Extinction rate of a population with splitting and erosion

Each site of an infinite chain is empty (0) or holds a particle (1). Strings of adjacent sites change as follows:
1 → 0 at rate 1
010 → 101 at rate 0.5
10 → 00 and 01 → 00 at rate 0.5 each
Bound the gap α above the empty state: the supremum of the rates at which the mean particle number decays exponentially from every finite start.

Bounds are rounded outwards (lower ones down, upper ones up). Percentages come from the printed bounds.

Let [w] count the occurrences of a pattern w, with * for any site, and let a prime denote the expected rate of change. Empty sites can be eliminated, as in [10] = [1] − [11]. Then
[1]′ = −1.5[1] + 0.5[111]
[11]′ = −3[11] + [1*1] − 0.5[1*11] − 0.5[11*1] + [1111]
[1*1]′ = 0.5[1] − [11] − 5[1*1] + 2.5[111] + [1**1] + 0.5[1*11] + 0.5[11*1] − [1111] − 0.5[1**11] + 0.5[1*111] − 0.5[11**1] + 0.5[111*1]
[111]′ = −4[111] + 0.5[1*11] + 0.5[11*1] − [11*11] + [11111]

Lower bounds. These equations need not close. It is enough to find a combination F, at least a multiple of the particle number, with F′ ≤ −γF in every finite configuration; then α ≥ γ.
- F = [1] has F′ = −1.5[1] + 0.5[111]. On the configurations 1, 11, 101, 111, 1001, 1011, 1101, 1111, −F′/F is 1.50, 1.50, 1.50, 1.33, 1.50, 1.50, 1.50, 1.25. In general −F′ − F = 0.5[01] + 0.5[011] ≥ 0, so α ≥ 1.
- F = 15[1] + 4[11] has F′ = −22.5[1] − 12[11] + 4[1*1] + 7.5[111] − 2[1*11] − 2[11*1] + 4[1111]. On the configurations 1, 11, 101, 111, 1001, 1011, 1101, 1111, −F′/F is 1.50, 1.68, 1.37, 1.51, 1.50, 1.58, 1.58, 1.43. In general −F′ − 1.21F = 0.01[1] + 0.34[01] + 15.5[011] + 2[0010] + 2[0100] ≥ 0, so α ≥ 1.21.
- F = 30[1] + 3[11] + [1*1] + 8[111] = 30[1] + 3[11] + [101] + 9[111] has F′ = −44.5[1] − 10[11] − 2[1*1] − 14.5[111] + [1**1] + 3[1*11] + 3[11*1] + 2[1111] − 0.5[1**11] + 0.5[1*111] − 0.5[11**1] − 8[11*11] + 0.5[111*1] + 8[11111]. On the configurations 1, 11, 101, 111, 1001, 1011, 1101, 1111, −F′/F is 1.48, 1.57, 1.49, 1.62, 1.47, 1.51, 1.51, 1.58. In general −F′ − 1.45F = 1.1[11] + 0.65[011] + 2.95[0011] + 9[0111] + 2.95[1100] + 0.5[00010] + 0.5[01000] + 1.55[01010] + 7.45[11011] ≥ 0, so α ≥ 1.45.

Upper bounds. Ending the process once its particles span more than 3 sites only speeds the decay. The shapes 1, 11, 101, 111 then have the generator G = [[−2.5,0,0.5,0], [3,−3,0,0], [4,0,−5,0], [0,3,1,−4]]. The vector f = (4, 10, 5, 16) has −Gf = (7.5, 18, 9, 29) ≤ 1.88f, so α ≤ 1.88. Widths 2, 4, 6, 9, 12 with f optimized give 2.50, 1.587, 1.5044, 1.49706, 1.49685 (the last in 3 s).

An F with F′ ≥ −γF likewise gives α ≤ γ. Linear programs over the patterns up to each length, verified in integers, give:
length | α ≥ | α ≤ | seconds
1 | 1.00 | 1.5000 | 0.2
2 | 1.21 | 1.5000 | 0.2
3 | 1.463 | 1.5000 | 0.2
4 | 1.4908 | 1.5000 | 0.2
5 | 1.49594 | 1.49735 | 0.4
6 | 1.49668 | 1.49691 | 0.7
8 | 1.49683 | 1.49685 | 22

So 1.49683 ≤ α ≤ 1.49685, a width of 0.0013% of the upper bound. Counts of single sites reach 67% of the upper bound.